A static Holstein distortion of the spinless t–V model on the orthogonal-dimer chain at n = 1/2

Spinless fermions move on an infinite one-dimensional lattice with sites A, B, C, D, E, F, G and L in each cell. Each cell's bonds, with the far end's cell offset in brackets, are of three types:
  α (sides): A–B, A–C, B–D, C–D, E–F, E–G, F–L, G–L, with t = 1, V = 3
  β (dimers): B–C, F–G, with t = 0.5, V = 1.5
  γ (dimers): D–E, L–A(1), with t = 0.5, V = 1.5
Each site has three bonds.

  H = Σ_bonds [−t T_ij + V q_i q_j],

with T_ij = c†_i c_j + h.c. and q_i = n_i − ½. There are n = 1/2 fermions per site, or 4 per cell, and e is the ground-state energy per site. A static distortion adds u n_i to H on A and D, and subtracts it on E and L, at an elastic cost Ku² per site, with |u| ≤ 4. For which K does the minimum of Φ = e(u) + Ku² provably lie at u ≠ 0, and where?

Bounds on e, Φ and |u| are rounded outwards (lower ones down, upper ones up), and the limits on K down. Gaps come from the printed numbers.

Lower bounds come from Anderson's argument. In a symmetry-averaged state equivalent terms have equal means, so one cell of H − μ Σ q_i has the same mean as any cluster operator h with the same total coefficient for each type of term. That mean is at least the lowest level of h over all particle numbers. The equivalent sites are A ~ D ~ E ~ L and B ~ C ~ F ~ G. At u ≠ 0 only the symmetries that keep the distortion count, so some types split. The coefficients are optimized on the sites B0 C0 D0 E0 F0 G0, and then on A0 B0 C0 D0 E0 F0 G0 L0 A1 B1 C1 D1 E1, there with T_ij and q_i q_j allowed on further pairs, in 4 s a point. Sites are named by position, so B1 is site B of cell 1. Upper bounds are from matrix-product states of bond dimension up to 22. The gap between the two is given relative to the energy 1.0154 that the undistorted trial state gains over uncorrelated sites, filled at random. At u = 0 these have energy 0.

At u = 0, with sites numbered from 1 as listed, the coefficients on six sites, at μ = 0.5, round to
  h = −8(T_13 + T_23 + T_45 + T_46)/4 − (T_12 + T_56)/2 − T_34 + 24(q_1 q_3 + q_2 q_3 + q_4 q_5 + q_4 q_6)/4 + 3(q_1 q_2 + q_5 q_6)/2 + 3 q_3 q_4 − 2(q_3 + q_4)/2 − 2(q_1 + q_2 + q_5 + q_6)/4.
With 0, 1, 2, … fermions the lowest levels are about 9.50, −1.32, −9.09, −9.294, −9.09, −3.32, 5.50. The proved minimum gives e ≥ −9.2937/8 ≥ −1.1618.

At u = 2, the coefficients on six sites, at μ = 0.5, round to
  h = −4(T_13 + T_23)/2 − 4(T_45 + T_46)/2 − 0.5 T_12 − T_34 − 0.5 T_56 + 12(q_1 q_3 + q_2 q_3)/2 + 12(q_4 q_5 + q_4 q_6)/2 + 1.5 q_1 q_2 + 3 q_3 q_4 + 1.5 q_5 q_6 + 3 q_3 − 5 q_4 − (q_1 + q_2)/2 − (q_5 + q_6)/2.
The levels are about 9.50, −4.03, −10.45, −11.918, −10.45, −6.03, 5.50. The proved minimum gives e ≥ −11.9179/8 ≥ −1.4898.

The table's other lower bounds, including all those on 13 sites, come from separate certificates that are not shown. Unless stated otherwise, what follows uses the better lower bound in each row.
u | lower bound, 6 sites | lower bound, 13 sites | upper bound | gap
0 | −1.1618 | −1.0156 | −1.0154 | 0.020%
0.25 | −1.1920 | −1.0644 | – | –
0.5 | −1.2263 | −1.1145 | −1.1144 | 0.0098%
1 | −1.3050 | −1.2177 | −1.2175 | 0.020%
1.5 | −1.3937 | −1.3241 | −1.3240 | 0.0098%
2 | −1.4898 | −1.4332 | −1.4331 | 0.0098%
2.5 | −1.5912 | −1.5445 | −1.5444 | 0.0098%
3 | −1.6967 | −1.6576 | −1.6575 | 0.0098%
4 | −1.9164 | −1.8879 | – | –

The lattice distorts if some trial state has Φ below the lower bound at u = 0:
  u = 0.5: (−1.0156 + 1.1144)/0.5² proves it for K < 0.395
  u = 1: (−1.0156 + 1.2175)/1² proves it for K < 0.201
  u = 1.5: (−1.0156 + 1.3240)/1.5² proves it for K < 0.137
  u = 2: (−1.0156 + 1.4331)/2² proves it for K < 0.104
  u = 2.5: (−1.0156 + 1.5444)/2.5² proves it for K < 0.084
  u = 3: (−1.0156 + 1.6575)/3² proves it for K < 0.071
So u ≠ 0 for every K < 0.395. The bound from six sites would reach K < 0.072. If the trial energy at u = 0 were exact, the limit would be 0.396.

A symmetry reverses u, and e is concave in u since H is linear in it. So between grid points e lies above the chords of the lower bounds. At K = 0.32 the best trial state has Φ ≤ −1.1144 + 0.32 × 0.5² ≤ −1.0344.
range of u | slope of the chord | Φ is at least | verdict
0 to 0.25 | −0.1952 | −1.0444 | possible
0.25 to 0.5 | −0.2004 | −1.0457 | possible
0.5 to 1 | −0.2064 | −1.0345 | possible
1 to 1.5 | −0.2128 | −0.8977 | excluded
1.5 to 2 | −0.2182 | −0.6041 | excluded
2 to 2.5 | −0.2226 | −0.1532 | excluded
2.5 to 3 | −0.2262 | 0.4555 | excluded
3 to 4 | −0.2303 | 1.2224 | excluded
Solving for the crossings, and rounding outwards, leaves 0.11 ≤ |u| ≤ 0.51.

At K = 0.22, u = 0.5 gives Φ ≤ −1.0594, which leaves 0.4 ≤ |u| ≤ 0.51. At K = 0.6, u = 0 gives Φ ≤ −1.0154, which leaves |u| ≤ 0.33. At K = 2, u = 0 gives Φ ≤ −1.0154, which leaves |u| ≤ 0.1.